Moment hierarchy for the spin-1/2 Heisenberg model on a modulated diamond lattice, J = (1, −0.6)

Spins 1/2 sit on an infinite diamond lattice with a periodic pattern of couplings. Its 3D cell has eight sites (A1 to A4, B, C1 to C3), and B(0,−1,0) is B shifted by (0,−1,0) cells. Each cell's 16 bonds form two symmetry classes:
class 1, J₁ = 1: A1–B, A2–B, A3–B(0,−1,0), A4–B (making four-arm stars)
class 2, J₂ = −0.6: A1–C1, A1–C2(1,0,1), A1–C3(1,0,0), A2–C1(0,0,−1), A2–C2, A2–C3, A3–C1, A3–C2(0,−1,1), A3–C3, A4–C1(0,1,−1), A4–C2(1,0,0), A4–C3(1,1,0) (making a connected net)
H = Σ J Sᵢ·Sⱼ counts each bond once, with ħ = 1. Bound the ground-state energy per site, e.

Bounds and proved ranges are rounded outwards (lower ends down, upper ends up), and a tiny safety margin can shift even round values. Gaps and percentages come from the printed numbers.

Let c₁, c₂ be the means of ⟨S·S⟩ over each class. Then e = 0.5 c₁ − 0.9 c₂. Squares give a first bound. Their four-spin terms cancel by S×S = iS, and an unbonded pair is given its extreme S·S.
Let S be B's spin, and L₁ the sum over A1, A2, A3(0,1,0), A4. For U = −3S − 0.5 L₁ + iS×L₁ and V = 1.5 + S·L₁,
  0 ≤ U†·U + V² = 9 + 10S·L₁ + L₁².
On average S·L₁ = 4c₁ and L₁² ≤ 6, so 40c₁ ≥ −15.
Multiplying by 0.0125 gives e ≥ −0.1875 + R, with the remainder R = −0.9 c₂. Since c₂ ≤ 1/4, R ≥ −0.225. So e ≥ −0.4125.

Any state bounds e from above. These repeat a unit along the given cell vectors, perhaps with commuting or disjoint gates on top, so that interval arithmetic can evaluate them on the infinite lattice.
optimized unit | repeated by | e ≤
eight unentangled spins | (1,0,0) (0,1,0) (0,0,1) | −0.35 + 10⁻⁶
eight spins with 16 commuting gates exp(−iθSᶻSᶻ), one a bond, in local axes | (1,0,0) (0,1,0) (0,0,1) | −0.3935
one 16-site cluster | (1,1,0) (1,0,1) (0,1,1) | −0.3957
one 16-site cluster joined by four 4-site gates | (1,1,0) (1,0,1) (0,1,1) | −0.3962

The matrix ⟨P†Q⟩ over any list of operators is positive semidefinite in every state. A ground state averaged over symmetries keeps its energy, so entries can be equated under translations and 24 point operations, and many vanish or coincide by spin symmetries and time reversal. Optimizing over the remaining entries, or moments, is a semidefinite program, whose dual certificate is verified in interval arithmetic. Lists are centred on A1, B and C1, with 1 included, and reach is the sum of an operator's sites' distances from the centre, in bonds. For example, with A1, B, C1 as sites 0 to 2, the matrix's real part, summed over components, includes
P \ Q | S₀ | S₁ | S₂ | iS₀×S₁ | iS₀×S₂
S₀ | 3/4 | c₁ | c₂ | −c₁ | −c₂
S₁ | c₁ | 3/4 | ⟨S₁·S₂⟩ | c₁ | 0
S₂ | c₂ | ⟨S₁·S₂⟩ | 3/4 | 0 | c₂
iS₀×S₁ | −c₁ | c₁ | 0 | 3/8 − (1/2)c₁ | (1/2)⟨S₁·S₂⟩
iS₀×S₂ | −c₂ | 0 | c₂ | (1/2)⟨S₁·S₂⟩ | 3/8 − (1/2)c₂

rung | operators added (how many at each centre) | moments | e ≥ | relative gap to −0.3962 | uncertified c₁, c₂ | seconds
1 | Sᵢ to reach 1 (5+5+5) | 7 | −1.0501 | 165% | −0.75, 0.75 | <0.1
2 | Sᵢ to reach 4 (83+83+83) | 133 | −1.0501 | 165% | −0.75, 0.75 | 0.1
3 | Sᵢ·Sⱼ on bonds to reach 5 (52+52+52) | 246 | −0.4751 | 20% | −0.50, 0.25 | 0.3
4 | Sᵢ×Sⱼ on bonds to reach 5 (52+52+52) | 472 | −0.4091 | 3.3% | −0.39, 0.24 | 0.9
5 | rank-2 SᵢSⱼ on bonds to reach 5 (52+52+52) | 472 | −0.4091 | 3.3% | −0.39, 0.24 | 0.9
6 | products of spins two steps apart to reach 2 (54+54+54) | 1010 | −0.3970 | 0.20% | −0.37, 0.24 | 2
7 | three-spin products to reach 2 (24+24+24) | 1352 | −0.3968 | 0.15% | −0.37, 0.24 | 2
8 | Sᵢ to reach 5 (147+147+147); Sᵢ·Sⱼ on bonds to reach 7 (112+112+112); Sᵢ×Sⱼ on bonds to reach 7 (112+112+112); rank-2 SᵢSⱼ on bonds to reach 7 (112+112+112); three-spin products to reach 5 (120+120+120) | 4452 | −0.3966 | 0.10% | −0.37, 0.24 | 42
Rank 2 is the symmetric traceless part of the tensor product, and pairs two steps apart get all three products. Three-spin products live on connected triples, as Sᵢ(Sⱼ·Sₖ) and Sᵢ·(Sⱼ×Sₖ). The levels of a four-arm star require 4c₁ ≥ −1.5, but rungs 1, 2, 3, 4 and 5 have −3.00, −3.00, −2.00, −1.56 and −1.56. Rung 6 has −1.48.

Starting from rung 7's −0.3968, each group of operators is either dropped or extended by one shell, and the extensions' gains were used to choose rung 8:
operators | e ≥ if dropped | next reach (how many) | moments | e ≥ if extended
Sᵢ | −0.3970 | 5 (147+147+147) | 1862 | −0.3968
Sᵢ·Sⱼ on bonds | −0.3968 | 7 (112+112+112) | 1708 | −0.3967
Sᵢ×Sⱼ on bonds | −0.3969 | 7 (112+112+112) | 2056 | −0.3967
rank-2 SᵢSⱼ on bonds | −0.3968 | 7 (112+112+112) | 2412 | −0.3968
products of spins two steps apart | −0.3974 | 4 (234+234+234) | 3122 | −0.3967
three-spin products | −0.3970 | 3 (72+72+72) | 1654 | −0.3967

Rung 8 raises the −0.4125 worked out above to −0.3966, with a separate certificate that isn't printed. So −0.3966 ≤ e ≤ −0.3962. Quantum Monte Carlo on 1728 sites at temperature 1/40 gives an uncertified −0.3963 ± 0.0001. Minimizing and maximizing a mean under rung 7 and e ≤ −0.3962 bounds it too.
symmetry-averaged mean | rung 8, uncertified | best trial state | proved range
c₁ | −0.366 | −0.366 | −0.370 to −0.359
c₂ | 0.237 | 0.237 | 0.234 to 0.241
S·S on A1–A2 (2 steps) | 0.250 | not run | ≥ 0.246
S·S on A1–A3 (2 steps) | 0.223 | not run | 0.213 to 0.232
S·S on A1–C3 (3 steps) | 0.237 | not run | 0.231 to 0.242
S·S on A1–B(1,0,0) (3 steps) | −0.181 | not run | −0.202 to −0.153
S·S on A1–A1(1,0,0) (4 steps) | 0.222 | not run | not run

At other values of the spin S, rung 7 and a state with commuting gates, its repeating unit and angles chosen afresh for each row, give these bounds, beside the rung's uncertified means, all divided by S²:
S | e/S² ≥ | e/S² ≤ | relative gap | c₁ | c₂ | S·S on A1–A2
1 | −1.4897 | −1.4797 | 0.68% | −1.22 | 0.98 | 1.00
3/2 | −1.4588 | −1.4517 | 0.49% | −1.15 | 0.98 | 1.00
2 | −1.4437 | −1.4382 | 0.38% | −1.11 | 0.99 | 1.00
5/2 | −1.4347 | −1.4303 | 0.31% | −1.09 | 0.99 | 1.00
3 | −1.4288 | −1.4251 | 0.26% | −1.07 | 0.99 | 1.00